A moment hierarchy for spins 1/2 on a truncated dodecahedron

All 60 sites have spin s = 1/2. H = Σ J Sᵢ·Sⱼ over 90 bonds:
J = 1 on the path 1–2–…–60, 1–3, 1–60, 2–50, 4–6, 5–26, 7–9, 8–47, 10–12, 11–23, 13–15, 14–44, 16–18, 17–38, 19–21, 20–32, 22–24, 25–27, 28–30, 29–59, 31–33, 34–36, 35–56, 37–39, 40–42, 41–53, 43–45, 46–48, 49–51, 52–54, 55–57, 58–60
It has 1.2×10¹⁸ states and 120 site symmetries. Enclose its ground-state energy E₀.

Bounds are rounded outwards (lower ones down, upper ones up). Gaps and percentages come from the printed bounds.

Luttinger–Tisza. The matrix J has det(x − J) = x¹⁰(x + 2)¹¹(x − 3)(x² − x − 4)⁵(x² − x − 3)⁴(x² − x − 1)⁴(x⁴ − 2x³ − 5x² + 6x + 4)³. Its lowest eigenvalue is −2 (11-fold), so J + μ ⪰ 0 for μ = 2. Then H + ½Σ μSᵢ² is a sum of squares, and E₀ ≥ −½Σ μ s(s+1) = −½(60×2×0.75) ≥ −45.000. With s² instead, unentangled states have ⟨H⟩ ≥ −15.000.

Or split H into solvable pieces and their symmetry images, and add up the minima. S(A) sums the spins on the sites A:
  0.5 S₁·S(2,3,60) ≥ −0.5×(1/2)×(3/2 + 1) = −0.625 [60 images]
Pairs in several pieces get their full J: 2×0.5 = 1 on 1–2, 1–60 (and pairs equivalent by symmetry). So E₀ ≥ −60×0.625 = −37.5. Luttinger–Tisza's optimum would make 0.5 S₁·S(2,3,60) ≈ −0.75, below its minimum.

Singlets on 1–60, 2–50, 3–4, 5–26, 6–7, 8–47, 9–10, 11–23, 12–13, 14–44, 15–16, 17–38, 18–19, 20–32, 21–22, 24–25, 27–28, 29–59, 30–31, 33–34, 35–56, 36–37, 39–40, 41–53, 42–43, 45–46, 48–49, 51–52, 54–55, 57–58 give E₀ ≤ −30×0.75 = −22.5.

Matrix-product states of spin 0 keeping 10, 30, 100 and 300 multiplets (130 s) certify E₀ ≤ −25.680, −26.925, −27.845 and −27.876. From below, minimize ⟨H⟩ over moments that obey ⟨O†O⟩ ≥ 0 for O in a growing span of operators, and two commutator conditions that any ground state meets. Quadratics are Sᵢ·Sⱼ, Sᵢ×Sⱼ and the symmetric traceless tensors SᵢᵃSⱼᵇ. Gaps are relative to the best trial energy, −27.876:
  the identity and the 60 spins, which is Luttinger–Tisza with the best μ (23 moments, <0.1 s): E₀ ≥ −45.000, gap 61%
  + quadratics on the 90 bonds (158 moments, 0.3 s): E₀ ≥ −29.115, gap 4.4%
  + quadratics on 210 pairs within distance 2 (608 moments, 3 s): E₀ ≥ −28.938, gap 3.8%
  + quadratics on 390 pairs within distance 3 (1852 moments, 20 s): E₀ ≥ −28.659, gap 2.8%
  + ⟨[H, Sᵢ·Sⱼ×Sₖ]⟩ = 0 on connected sites (1852 moments, 13 s): E₀ ≥ −28.657, gap 2.8%
  + ⟨[O†, [H, O]]⟩ ≥ 0 on bonds (1852 moments, 12 s): E₀ ≥ −28.533, gap 2.4%
  + Sᵢ(Sⱼ·Sₖ) and Sᵢ·Sⱼ×Sₖ on connected sites (3208 moments, 41 s): E₀ ≥ −28.014, gap 0.50%
So −0.4669 ≤ E₀/60 ≤ −0.4646. Entanglement gains at least −15 + 27.876 = 12.876, and the enclosure's width, 0.138, is 1.1% of that.

The quadratics gain 16.341 in reaching −28.659. That bound falls to −28.850 (1% of the gain lost) without Sᵢ·Sⱼ, falls to −29.262 (4% of the gain lost) without Sᵢ×Sⱼ and falls to −28.782 (under 1% of the gain lost) without the tensors.

Uncertified mean ⟨Sᵢ·Sⱼ⟩ in the last relaxation (trial state in brackets), for 870 of the 1770 pairs:
  distance 1: −0.172 (−0.168) on 60 pairs like 1–2, −0.590 (−0.593) on 30 pairs like 1–60
  distance 2: 0.106 (0.106) on 120 pairs like 1–4
  distance 3: −0.053 (−0.040) on 60 pairs like 1–5, −0.011 (−0.020) on 60 pairs like 1–6, −0.115 (−0.117) on 60 pairs like 1–29
  distance 4: 0.017 (0.022) on 120 pairs like 1–7
  distance 5: 0.001 (0.001) on 120 pairs like 1–8
  distance 6: 0.003 (0.010) on 120 pairs like 1–10
  distance 7: 0.001 (−0.004) on 120 pairs like 1–11
The pieces' gap of 35% arises as the trial state's unrounded correlations give 0.5 S₁·S(2,3,60) ≈ −0.46 against −0.625.

With ⟨H⟩ at most the trial energy, quadratics and commutators certify that in any ground state ⟨Sᵢ·Sⱼ⟩, averaged over the 60 pairs like 1–2, is in [−0.222, −0.149], out of [−0.75, 0.25]. Likewise S(S+1) ≤ 28.3, so the total spin is at most 4.